Sturmian bounds for H₁₀⁹⁺ as a piece of the honeycomb lattice

Nuclei 1–10, each of charge 1, are fixed in the xy plane at (0,2), (2,2), (3,1), (5,1), (5,3), (6,0), (6,2), (8,2), (9,1) and (11,1), with x in units of 0.25 and y in units of 0.25√3. An electron in ℝ³, at distances r₁, …, r₁₀ from them, has H = −½Δ − 1/r₁ − … − 1/r₁₀ in atomic units. We enclose its ground energy E.

Bounds are rounded outwards (lower ones down, upper ones up), and the ratios Mv/v up for E's lower bound and down for its upper one. Gaps and percentages of −E come from the printed bounds.

The point group C₂h makes the sites within {1,10}, {2,9}, {3,8}, {4,7} and {5,6} equivalent. The table gives the distances Rᵢⱼ, the potential of the other charges Zⱼ, and ⟨H⟩ (rounded up) in each nucleus's own 1s orbital. Distances, overlaps and matrices are shown rounded, but used unrounded.
site | to 1,10 | to 2,9 | to 3,8 | to 4,7 | to 5,6 | Σ Zⱼ/Rᵢⱼ | 1s energy
1 | 2.78 | 0.5, 2.29 | 0.866, 2 | 1.32, 1.5 | 1.32, 1.73 | 7.21 | −5.79
2 | 0.5, 2.29 | 1.80 | 0.5, 1.5 | 0.866, 1 | 0.866, 1.32 | 9.72 | −6.71
3 | 0.866, 2 | 0.5, 1.5 | 1.32 | 0.5, 0.866 | 0.866, 1 | 10.4 | −7.03
4 | 1.32, 1.5 | 0.866, 1 | 0.5, 0.866 | 0.5 | 0.5, 0.866 | 11.9 | −7.45
5 | 1.32, 1.73 | 0.866, 1.32 | 0.866, 1 | 0.5, 0.866 | 1.32 | 9.31 | −6.86
Site 4 gives E ≤ −7.45, and merging all 10 units of charge gives E ≥ −50.

In the inner product of −½Δ + k²/2, k/rᵢ = Σₙ Pᵢₙ/n, where Pᵢₙ projects on the n² Sturmians of shell n about site i (hydrogen orbitals, all with exponent k). So H ≥ −k²/2 exactly when K = Σ ZᵢPᵢₙ/n is at most k (Birman–Schwinger). Past shell N, replacing 1/n by 1/(N+1) raises K and gives a lower bound on E, while replacing it by 0 gives an upper bound. As Σₙ Pᵢₙ = 1, either leaves a finite matrix.

For N = 1, K ≤ 5 + ½Σ ZᵢPᵢ₁, and that sum's nonzero eigenvalues are those of Mᵢⱼ = S(Rᵢⱼ)Zⱼ, with the overlap S(R) = (1+kR)e^(−kR). For a positive v, the top one lies between the least and greatest (Mv)ᵢ/vᵢ (Collatz–Wielandt). At k = 5.9, S(0.5) = 0.207, S(0.866) = 0.037, S(1) = 0.019, S(1.32) = 0.0036, S(1.5) = 0.0014 and the rest are under 0.0005. Here are M, with its columns summed over equivalent sites, and a v:
M | 1,10 | 2,9 | 3,8 | 4,7 | 5,6 | v | Mv/v
1 | 1.000 | 0.207 | 0.037 | 0.005 | 0.004 | 1 | 1.253
2 | 0.207 | 1.000 | 0.208 | 0.056 | 0.040 | 1 | 1.512
3 | 0.037 | 0.208 | 1.004 | 0.244 | 0.056 | 1 | 1.549
4 | 0.005 | 0.056 | 0.244 | 1.207 | 0.244 | 1 | 1.755
5 | 0.004 | 0.040 | 0.056 | 0.244 | 1.004 | 1 | 1.348
So K ≤ 5 + 1.755/2 ≤ 5.9, and E ≥ −17.405.
For the upper bound, K ≥ Σ ZᵢPᵢ₁. At k = 3.05, S(0.5) = 0.549, S(0.866) = 0.259, S(1) = 0.192, S(1.32) = 0.089, S(1.5) = 0.057, S(1.73) = 0.032, S(1.80) = 0.027, S(2) = 0.016, S(2.29) = 0.0074 and S(2.78) = 0.0019. Here are M, with its columns summed over equivalent sites, and a v:
M | 1,10 | 2,9 | 3,8 | 4,7 | 5,6 | v | Mv/v
1 | 1.002 | 0.557 | 0.275 | 0.147 | 0.121 | 3 | 3.620
2 | 0.557 | 1.027 | 0.607 | 0.451 | 0.349 | 6 | 3.273
3 | 0.275 | 0.607 | 1.089 | 0.809 | 0.451 | 8 | 3.053
4 | 0.147 | 0.451 | 0.809 | 1.549 | 0.809 | 10 | 3.077
5 | 0.121 | 0.349 | 0.451 | 0.809 | 1.089 | 7 | 3.111
So K reaches 3.053 ≥ 3.05, and E ≤ −4.65125.

More shells, with k tuned, give these bounds in interval arithmetic. Only functions invariant under C₂h are needed, as the ground state is positive.
N | functions | tail 10/(N+1) | lower | upper | gap/(−E) | time
1 | 5 | 5 | −16.8 | −4.7 | 112% | 20 ms
2 | 20 | 10/3 | −12.0 | −7.5 | 42% | 20 ms
3 | 50 | 5/2 | −11.2 | −9.3 | 18% | 20 ms
4 | 100 | 2 | −10.90 | −10.23 | 6.2% | 30 ms
6 | 280 | 10/7 | −10.814 | −10.725 | 0.82% | 70 ms
8 | 600 | 10/9 | −10.804 | −10.779 | 0.23% | 0.3 s
12 | 1820 | 10/13 | −10.7985 | −10.7925 | 0.056% | 2.9 s
From N = 8 to 12 the gap falls like N^−3.5. The upper bound passes site 4's −7.45 by N = 2. An uncertified Ritz calculation in 466 Gaussians gives −10.7959.

A cut only misprices the weight beyond it. Here, uncertified, are the N = 12 trial state's weights ⟨Pᵢₙ⟩ in percent, the Gaussians' ⟨1/rᵢ⟩ = −∂E/∂Zᵢ, and the same derivative of the N = 2 lower bound.
site | n=1 | 2 | 3 | 4 | 5 | 6 | n>6 | ⟨1/rᵢ⟩ | at N=2
1 | 1.0 | 6.3 | 18.8 | 29.7 | 25.3 | 11.4 | 7.5 | 0.754 | 1.25
2 | 8.7 | 24.2 | 34.4 | 22.3 | 7.0 | 1.8 | 1.6 | 1.16 | 1.53
3 | 18.7 | 36.3 | 30.1 | 11.2 | 2.2 | 0.7 | 0.8 | 1.47 | 1.82
4 | 43.5 | 41.7 | 12.6 | 1.2 | 0.5 | 0.2 | 0.3 | 2.02 | 2.39
5 | 14.1 | 37.4 | 35.3 | 10.5 | 1.4 | 0.6 | 0.7 | 1.39 | 1.66
So ⟨−½Δ⟩ ≈ −10.80 + 2×0.754 + 2×1.16 + 2×1.47 + 2×2.02 + 2×1.39 ≈ 2.8. Cutting only some sites from 8 shells to 2 drops the lower bound from −10.81 to −11.40 for {1,10} (5.5% of −E), −11.02 for {2,9} (1.9%), −10.91 for {3,8} (0.93%), −10.89 for {5,6} (0.74%) and −10.83 for {4,7} (0.19%).

Changing the charge of {2,9}, at N = 8:
charge | E
0.25 | [−9.099, −9.079]
0.5 | [−9.659, −9.638]
0.75 | [−10.227, −10.204]
1 | [−10.804, −10.779]
1.25 | [−11.391, −11.362]
1.5 | [−11.991, −11.956]
E is concave in it, with slope −2⟨1/r₂⟩. So the chords from 1 to 0.25 and 1.5 prove 1.1 ≤ ⟨1/r₂⟩ ≤ 1.22.